Tsirelson's bound for a Bell operator with 4 + 4 observables

Hermitian operators Aᵢ on one system and Bⱼ on another all square to 1. Let E₀ be the least mean of H over all such operators and all states. Does the bound for numbers ±1 still hold?
  (a) H = A₁(2B₁ + 2B₂ + 2B₃) + A₂(B₁ − B₂ + B₃ − B₄) + A₃(B₁ − 2B₂ − 2B₄) + A₄(2B₁ − 2B₄)
  (b) H = A₁(2B₁ + B₂ + 2B₃) + A₂(2B₁ + 2B₂ − B₃ − 2B₄) + A₃(2B₁ − 2B₂ − B₄) + A₄(B₁ − B₄)
  (c) H = A₁(2B₁ + 2B₂ + B₃) + A₂(B₁ − B₂ − B₃ + 2B₄) + A₃(3B₁ + 2B₂ + 3B₄) + A₄(2B₁ − 2B₄)

Bounds are rounded outwards (lower ones down, upper ones up). Percentages come from the rounded numbers as printed.

(a) Write H = Σ AᵢCᵢ. With numbers ±1, the best A's give −Σ|Cᵢ|, and B₁ = 1 loses nothing. The signs of the B's give Σ|Cᵢ| = 9 for ++++, 13 for +++−, 7 for ++−+, 7 for ++−−, 5 for +−++, 15 for +−+−, 3 for +−−+, 13 for +−−−. So classically H ≥ −15.

For operators, with braces for anticommutators,
  C₁² = 12 + 4{B₁, B₂} + 4{B₁, B₃} + 4{B₂, B₃}
  C₂² = 4 − {B₁, B₂} + {B₁, B₃} − {B₁, B₄} − {B₂, B₃} + {B₂, B₄} − {B₃, B₄}
  C₃² = 9 − 2{B₁, B₂} − 2{B₁, B₄} + 4{B₂, B₄}
  C₄² = 8 − 4{B₁, B₄}
Weights are chosen roughly in proportion to 1/√⟨Cᵢ²⟩ at a numerical minimum of ⟨H⟩. The anticommutators cancel or fit into squares: W = 3C₁² + 4C₂² + 3C₃² + 3C₄² = 103 + 2{B₁, B₂} + 16{B₁, B₃} − 22{B₁, B₄} + 8{B₂, B₃} + 16{B₂, B₄} − 4{B₃, B₄} = 201 − [(−4B₁ − 2B₂ + 4B₃ + B₄)² + (2/3)(−5B₁ + 3B₂ − 7B₄)² + (2/15)(4B₁ + 5B₄)² + (1/5)B₁²] ≤ 201. As ⟨AᵢCᵢ⟩² ≤ ⟨Cᵢ²⟩, Cauchy–Schwarz gives ⟨H⟩² ≤ (1/3 + 1/4 + 1/3 + 1/3)·201 = 1005/4, and E₀ ≥ −√1005/2 ≥ −15.8509.

In a singlet, spin components along unit vectors a and b have the mean product −a·b, so an Aᵢ along Cᵢ gives minus its length. With Pauli matrices Z and X, take B₁ = Z, B₂ = −(5/13)Z − (12/13)X, B₃ = (12/13)Z − (5/13)X, B₄ = −(12/13)Z − (5/13)X. Then
  C₁ = (40/13)Z − (34/13)X, of length 2√689/13
  C₂ = (42/13)Z + (12/13)X, of length 6√53/13
  C₃ = (47/13)Z + (34/13)X, of length √3365/13
  C₄ = (50/13)Z + (10/13)X, of length 10√26/13
and ⟨H⟩ ≤ −15.7828, which breaks the classical bound.

Hence −15.8509 ≤ E₀ ≤ −15.7828, a gap of 8.7% of the trial state's violation of the classical bound (15.7828 − 15 = 0.7828).

(b) The signs of the B's give Σ|Cᵢ| = 7 for ++++, 13 for +++−, 5 for ++−+, 11 for ++−−, 9 for +−++, 11 for +−+−, 5 for +−−+, 11 for +−−−. So classically H ≥ −13.

For operators,
  C₁² = 9 + 2{B₁, B₂} + 4{B₁, B₃} + 2{B₂, B₃}
  C₂² = 13 + 4{B₁, B₂} − 2{B₁, B₃} − 4{B₁, B₄} − 2{B₂, B₃} − 4{B₂, B₄} + 2{B₃, B₄}
  C₃² = 9 − 4{B₁, B₂} − 2{B₁, B₄} + 2{B₂, B₄}
  C₄² = 2 − {B₁, B₄}
Then W = 2C₁² + 2C₂² + 3C₃² + 4C₄² = 79 + 4{B₁, B₃} − 18{B₁, B₄} − 2{B₂, B₄} + 4{B₃, B₄} = 120 − [2(B₂ + B₄)² + (−4B₁ + B₃ − 4B₄)² + 2(B₁ + B₄)²] ≤ 120. So ⟨H⟩² ≤ (1/2 + 1/2 + 1/3 + 1/4)·120 = 190, and E₀ ≥ −√190 ≥ −13.7841.

Take B₁ = Z, B₂ = (1/2)Z + (√3/2)X, B₃ = Z, B₄ = −Z. Then
  C₁ = (9/2)Z + (√3/2)X, of length √21
  C₂ = 4Z + √3 X, of length √19
  C₃ = 2Z − √3 X, of length √7
  C₄ = 2Z, of length 2
and ⟨H⟩ = −2 − √7 − √19 − √21 ≤ −13.5872, which breaks the classical bound.

Hence −13.7841 ≤ E₀ ≤ −13.5872, a gap of 34% of the trial state's violation of the classical bound (13.5872 − 13 = 0.5872).

(c) The signs of the B's give Σ|Cᵢ| = 14 for ++++, 14 for +++−, 14 for ++−+, 10 for ++−−, 8 for +−++, 8 for +−+−, 10 for +−−+, 8 for +−−−. So classically H ≥ −14.

For operators,
  C₁² = 9 + 4{B₁, B₂} + 2{B₁, B₃} + 2{B₂, B₃}
  C₂² = 7 − {B₁, B₂} − {B₁, B₃} + 2{B₁, B₄} + {B₂, B₃} − 2{B₂, B₄} − 2{B₃, B₄}
  C₃² = 22 + 6{B₁, B₂} + 9{B₁, B₄} + 6{B₂, B₄}
  C₄² = 8 − 4{B₁, B₄}
Then W = 3C₁² + 5C₂² + 2C₃² + 6C₄² = 154 + 19{B₁, B₂} + {B₁, B₃} + 4{B₁, B₄} + 11{B₂, B₃} + 2{B₂, B₄} − 10{B₃, B₄} = 225 − [(2/3)(−2B₁ − B₂ + 5B₃ + 3B₄)² + (1/21)(17B₁ − 23B₂ + 7B₃)² + (3/35)(−4B₁ + 5B₂)² + (1/5)B₁²] ≤ 225. So ⟨H⟩² ≤ (1/3 + 1/5 + 1/2 + 1/6)·225 = 270, and E₀ ≥ −3√30 ≥ −16.4317.

Take B₁ = Z, B₂ = Z, B₃ = (1/2)Z + (√3/2)X, B₄ = (1/2)Z − (√3/2)X. Then
  C₁ = (9/2)Z + (√3/2)X, of length √21
  C₂ = (1/2)Z − (3√3/2)X, of length √7
  C₃ = (13/2)Z − (3√3/2)X, of length 7
  C₄ = Z + √3 X, of length 2
and ⟨H⟩ = −9 − √7 − √21 ≤ −16.2283, which breaks the classical bound.

Hence −16.4317 ≤ E₀ ≤ −16.2283, a gap of 9.1% of the trial state's violation of the classical bound (16.2283 − 14 = 2.2283).